Slowest relaxation of a stirred mixture of 2 species

N particles react by
2A ⇌ A + B, k = 2 forward, 1 back
2A ⇌ 2B, k = 4 forward, 1 back
A + B ⇌ 2B, k = 4 forward, 2 back
at rates k·nn′/N, or k·n(n − 1)/N for like reactants. Bound the master equation's least nonzero decay rate Δ, over all compositions, as N → ∞.

All bounds are rounded outwards (lower ones down, upper ones up). The percentage width comes from the printed bounds.

Write dp/dt = −Hp/N. Detailed balance holds at A:B = 1:2, so H is similar to a sum of positive terms hᵢⱼ, one for each pair of particles. Two particles: H = [[12,−1,−2], [−4,5,−4], [−8,−4,6]] on AA,AB,BB. So a pair term has norm 14.

Upper bounds. The fractions obey a′ = −10a² − 3ab + 4b², b′ = 10a² + 3ab − 4b². Near an equilibrium, linear observables are eigenfunctions up to an error of order 1/√N, so each nonzero eigenvalue x of the linearized dynamics is at least Δ. Its matrix is minus the Jacobian. For example, by composition A:B,
1:2 has [[26,−13], [−26,13]]/3, x(x − 13) = 0, so Δ ≤ 13.

Lower bounds. H² sums products of pair terms that coincide (≥ 0), share one particle (T) or are disjoint (R ≥ 0). If T + tR ≥ κH for n particles and some fixed t, averaging over the n-subsets of N particles gives T + tR(n − 3)/(N − 3) ≥ κH(N − 2)/(n − 2). For large N the left side is at most H², so Δ ≥ κ/(n − 2). For n = 3, κ is the least generalized eigenvalue away from the zero mode. On the class of connected states on which H acts:
AAA,AAB,ABB,BBB: H = [[36,−2,−2,0], [−12,22,−6,−6], [−24,−12,16,−12], [0,−8,−8,18]], T = [[876,−74,−60,36], [−444,374,−102,−72], [−720,−204,314,−228], [288,−96,−152,264]], 2κ³ − 113κ² + 2039κ − 11732 = 0, κ = 12.46
So Δ ≥ 12.4.
For n = 4, t = 1, κ is the least generalized eigenvalue away from the zero mode. On the class of connected states on which H acts:
AAAA,AAAB,AABB,ABBB,BBBB: H = [[72,−3,−2,0,0], [−24,51,−8,−6,0], [−48,−24,38,−15,−12], [0,−24,−20,33,−24], [0,0,−8,−12,36]], T + R = [[4368,−294,−164,48,24], [−2352,2382,−472,−288,240], [−3936,−1416,1716,−642,−336], [1536,−1152,−856,1482,−1200], [384,480,−224,−600,1272]], κ = 25.42
So Δ ≥ 12.7.

Lower bounds on Δ as n grows. Knabe's version uses only the n-particle gap ε and the pair term's norm, and the other columns are κ/(n − 2):
n | largest matrix | gap ε of H ≥ | Knabe (ε − 14)/(n − 2) | t = 0 | t = 1 | t = 100 | seconds
3 | 4 | 24.78 | 10.78 | 12.46 | 12.46 | 12.46 | 0.01
4 | 5 | 38.44 | 12.22 | 12.47 | 12.70 | 12.9938 | 0.01
5 | 6 | 51.54 | 12.5 | 12.47 | 12.80 | 12.9969 | 0.01
7 | 8 | 77.6 | 12.7 | 12.47 | 12.87 | 12.9984 | 0.01
10 | 11 | 116.6 | 12.8 | 12.47 | 12.924 | 12.9991 | 0.02
15 | 16 | 181.6 | 12.8 | 12.47 | 12.953 | 12.9994 | 0.02
25 | 26 | 311.6 | 12.9 | 12.47 | 12.973 | 12.9997 | 0.02

So 12.9997 ≤ Δ ≤ 13, a width of 0.0023% of the upper bound. A worst state (uncertified) at n = 25, t = 100 has mean composition 35:65%, against 33:67% for the best equilibrium above.